Delsarte–Yudin bounds for 31 particles on the sphere S² with the soft-core repulsion 1/(1 + (r/1.2)³)

N = 31 classical particles lie on the unit sphere in ℝ³, and r is the chord between two. The energy E sums 1/(1 + (r/1.2)³) over all 465 pairs, and E₀ is its minimum. Particles may coincide.

Bounds, including those on the energy's second difference in N, are rounded outwards (lower ones down, upper ones up). Gaps and the slack on the trial come from the printed bounds.

Write 1/(1 + (r/1.2)³) as f(t), with t = x·y = 1 − r²/2. The zonal polynomials of S² are P₁ = t, P₂ = (3t² − 1)/2, P₃ = (5t³ − 3t)/2, P₄ = (35t⁴ − 30t² + 3)/8, P₅ = (63t⁵ − 70t³ + 15t)/8, … By the addition theorem, each structure factor S_k = 1 + (2/31) Σ_pairs P_k(t) is a sum of squares. For h = Σ c_k P_k,
E = 480.5 c₀ − 15.5 h(1) + Σ_pairs (f − h) + 15.5 Σ_(k≥1) c_k S_k,
so E₀ ≥ 480.5 c₀ − 15.5 h(1) if h ≤ f and c₁, c₂, … ≥ 0. Numerically f = 0.459 + 0.408 P₁ + 0.155 P₂ + 0.0232 P₃ − 0.0139 P₄ − 0.0148 P₅ − 0.00867 P₆ + … The negative P₄ term rules out h = f.

Linear programs find h, and interval arithmetic proves h ≤ f. The dual optimum (uncertified) gives a particle w partners at each contact point t, and its first negative S_k shows the least degree worth trying next.
degree | t (w) with w ≥ 0.01 | f(t) | lower bound | next S_k ≤ −0.002 (k ≤ 30) | seconds
1 | −0.033 (30) | 0.368 | 170.9 | S₂ = −14 | 0.03
2 | −1 (7.5), 0.287 (22.5) | 0.178, 0.504 | 196.50 | S₃ = −15 | 0.04
3 | −1 (5.2), 0 (20.7), 1 (4.2) | 0.178, 0.379, 1 | 200.293 | – | 0.05

The best of 300 descents puts the particles on 6 sites, to within r = 0.02: 1 site holding 6 and 5 sites holding 5. Pairs of sites lie at t = −1 (×1), −0.997 (×2), −0.036 (×4), 0.001 (×4), 0.036 (×4). Its S_k start 0.0027, 0.035, 0.14, 18, 0.084, 3.9. Its verified energy gives 200.293 ≤ E₀ ≤ 200.444. Random positions average 213.64, so the correlation energy (the amount that the upper bound saves) is 13.20. Relative to the correlation energy, the gap is 224% at degree 1, 30% at 2 and 1.1% at 3.

A short certificate is exactly
h = 0.44909 + 0.388 P₁ + 0.1397 P₂ + 0.0232 P₃,
with h ≤ f proved on 23 subintervals. It has h(1) = 0.99999 against f(1) = 1, so E₀ ≥ 200.287. Its slack on the trial is 0.157. From unrounded values, the S_k supply 90.8% of that, including S₁ (10.4%), S₂ (48.5%) and S₃ (31.9%). The table shares out the rest, assigning the trial's pairs to the nearest local minimum of f − h.
t | P₁, P₂, P₃ | f | h | pairs | share of slack
−1 | −1, 1, −1 | 0.17763 | 0.17759 | 80 | 2.3%
0.001 | 0.001, −0.5, −0.001 | 0.37960 | 0.37959 | 320 | 6.5%
1 | 1, 1, 1 | 1.00000 | 0.99999 | 65 | 0.4%

The same h gives E₀ ≥ 0.224545N² − 0.499995N for every N.
N | lower | trial's sites × occupancy | upper
29 | 174.342 | 5×5 + 1×4 | 174.484
30 | 187.090 | 2×5 + 5×4 | 187.580
31 | 200.287 | 1×6 + 5×5 | 200.444
32 | 213.934 | 2×6 + 4×5 | 214.163
33 | 228.029 | 3×6 + 3×5 | 228.257
With the best bounds for 31, this puts E₀(32) − 2E₀(31) + E₀(30) between 0.1 and 1.2.

Must particles come close? If all pairs have r ≥ r₀, h ≤ f is only needed there, and degree 30 gives E ≥ 200.305 for r₀ = 0.02, E ≥ 200.365 for r₀ = 0.05 and E ≥ 200.588 for r₀ = 0.1. The last exceeds the upper bound, so every ground state has a pair with r < 0.1.